Magnetization steps of spins 1 on a 13-site fragment of the face-centred cubic lattice

All 13 sites have spin s = 1. H = Σ J Sᵢ·Sⱼ over 16 bonds:
J = 1 on 1–4, 2–4, 2–5, 3–5, 4–9, 5–10, 6–8, 6–9, 6–12, 7–10, 7–11, 7–13, 8–12, 9–12, 10–13, 11–13
Bound the lowest energy E(S) of each total spin. With M the total Sᶻ, which M are provably the ground state's in H − hM?

Bounds on E(S) are rounded outwards (lower ones down, upper ones up), and the largest ε is rounded up. Gaps, steps and percentages come from the printed numbers.

The polarized state has E(13) = 16×1 = 16. A magnon Σ uᵢS⁻ᵢ lowers this by ε if εuᵢ = Σⱼ J sⱼ(uᵢ − uⱼ). Here Σⱼ J sⱼ is 1 on {1,3}, 2 on {2,8,11} and 3 on {4,5,6,7,9,10,12,13}, which leads to ε(ε − 4)²(ε² − 4ε + 2)(ε³ − 7ε² + 11ε − 1)(ε⁵ − 13ε⁴ + 61ε³ − 125ε² + 106ε − 26) = 0. The largest ε is just under 4.9184. With each spin split into 2s spins 1/2, magnons are bosons whose hard cores and SᶻSᶻ repulsion (J > 0) only raise the energy, so E(13 − k) ≥ 16 − 4.9184k, and ε is the saturation field.

For S = 3, split H − 0.8M into solvable pieces, whose minima add up to a lower bound. S(A) sums the spins on the sites A, and a ⊗ b → c gives the sizes of two spins and of their sum. M′ is a piece's own M:
  0.2 S₂·S(4,5) is least at 1 ⊗ 2 → 1: 0.2×(−3) = −0.6
  0.2 S₄·S(1,2) − 0.4M′ is least at 1 ⊗ 2 → 1: 0.2×(−3) − 0.4×1 = −1; likewise S₅·S(2,3)
  0.2 S₄·S(1,9) − 0.4M′ is least at 1 ⊗ 2 → 1: 0.2×(−3) − 0.4×1 = −1; likewise S₅·S(3,10)
  0.6 S₄·S(1,2,9) is least at 1 ⊗ 3 → 2: 0.6×(−4) = −2.4; likewise S₅·S(2,3,10)
  0.2 S₉·S(4,6,12) is least at 1 ⊗ 3 → 2: 0.2×(−4) = −0.8; likewise S₁₀·S(5,7,13)
  0.3 S(6,8,12)² − 0.4M′ is least at spin 0: 0.3×0 − 0.4×0 = 0; likewise S(7,11,13)²
  0.2 S(6,9,12)² is least at spin 0: 0.2×0 = 0; likewise S(7,10,13)²
  0.4 S(6,12)·S(8,9) − 0.4M′ is least at 2 ⊗ 2 → 0: 0.4×(−6) − 0.4×0 = −2.4; likewise S(7,13)·S(10,11)
Bonds in several pieces get their full J: 0.6 + 2×0.2 = 1 on 1–4, 2–4, 4–9; 0.6 + 0.4 = 1 on 6–8, 6–12; 2×0.4 + 0.2 = 1 on 6–9 (and bonds equivalent by symmetry). The pieces' fields total 2×0.4 = 0.8 on every site. Subtract the squares' s(s+1) terms, 6. The sum is −0.6 − 2×1 − 2×1 − 2×2.4 − 2×0.8 − 2×2.4 − 6 = −21.8, so at M = S, E(S) ≥ −21.8 + 0.8S.

A moment bound minimizes ⟨H⟩ requiring only ⟨O†O⟩ ≥ 0 for spin polynomials O of a given degree (at degree 3, scalars and vectors on connected sites), and that S² acts as S(S+1) in the moments used. From degree 2 it also uses two facts about a sector's lowest state: ⟨[H, Sᵢ·Sⱼ×Sₖ]⟩ = 0, and ⟨[O, [H, O]]⟩ ≥ 0 for O = Σ c Sᵢ·Sⱼ. At S = 3 the sizes are 31 (<0.1 s), 934 (1 s) and 1740 (3 s) moments. Certified bounds on E(S), with the pieces retuned for each S:
S | multiplets | magnons ≥ | pieces ≥ | degree 1 ≥ | degree 2 ≥ | degree 3 ≥ | trial ≤
12 | 12 | 11.081 | 10.800 | −0.545 | 10.806 | 11.077 | 11.082
11 | 78 | 6.163 | 5.600 | −4.556 | 6.118 | 6.343 | 6.371
10 | 351 | 1.244 | 0.500 | −8.168 | 1.912 | 2.185 | 2.322
9 | 1209 | −3.674 | −4.000 | −11.390 | −1.837 | −1.541 | −1.422
8 | 3354 | −8.592 | −8.000 | −14.226 | −5.155 | −4.847 | −4.681
7 | 7722 | −13.511 | −11.500 | −16.682 | −8.065 | −7.759 | −7.592
6 | 15,015 | −18.429 | −14.334 | −18.760 | −10.582 | −10.290 | −10.098
5 | 24,882 | −23.348 | −16.667 | −20.467 | −12.701 | −12.440 | −12.276
4 | 35,178 | −28.266 | −18.306 | −21.853 | −14.415 | −14.200 | −13.979
3 | 42,042 | −33.184 | −19.400 | −22.960 | −15.744 | −15.609 | −15.562
2 | 41,262 | −38.103 | −19.819 | −23.733 | −16.680 | −16.467 | −16.268
1 | 30,537 | −43.021 | −20.000 | −24.001 | −16.990 | −16.929 | −16.913
0 | 11,298 | −47.940 | −20.000 | −22.832 | −16.535 | −16.431 | −16.393

Relative to the spectrum's width, about 16 + 16.913 = 32.913, the worst gaps to the trial energies are 95.8% for magnons (at S = 0), 13% for pieces (at S = 5), 35% for degree 1 (at S = 12), 1.5% for degree 2 (at S = 6) and 0.67% for degree 3 (at S = 4).

M = S is lowest wherever its trial energy − hS is below the lower bound − hS′ of every other spin S′. That proves these steps below saturation:
  M = 1 between h = 0 and −16.467 + 16.913 = 0.446
  M = 3 between h = −15.562 + 16.467 = 0.905 and −14.2 + 15.562 = 1.362
  M = 5 between h = −12.276 + 14.2 = 1.924 and −10.29 + 12.276 = 1.986
  M = 7 between h = −7.592 + 10.29 = 2.698 and −4.847 + 7.592 = 2.745
  M = 8 between h = −4.681 + 7.759 = 3.078 and −1.541 + 4.681 = 3.14
  M = 9 between h = −1.422 + 4.847 = 3.425 and 2.185 + 1.422 = 3.607
  M = 10 between h = 2.322 + 1.541 = 3.863 and 6.343 − 2.322 = 4.021
  M = 11 between h = 6.371 − 2.185 = 4.186 and 11.081 − 6.371 = 4.71
  M = 12 between h = 11.082 − 6.343 = 4.739 and 16 − 11.082 = 4.918
The widest of these, at 11/13 of the full M, spans 11% of the saturation field. With the upper and lower bounds swapped, the same test shows that S = 0 is never lowest at any h ≥ 0. The table leaves M = 2, 4 and 6 undecided.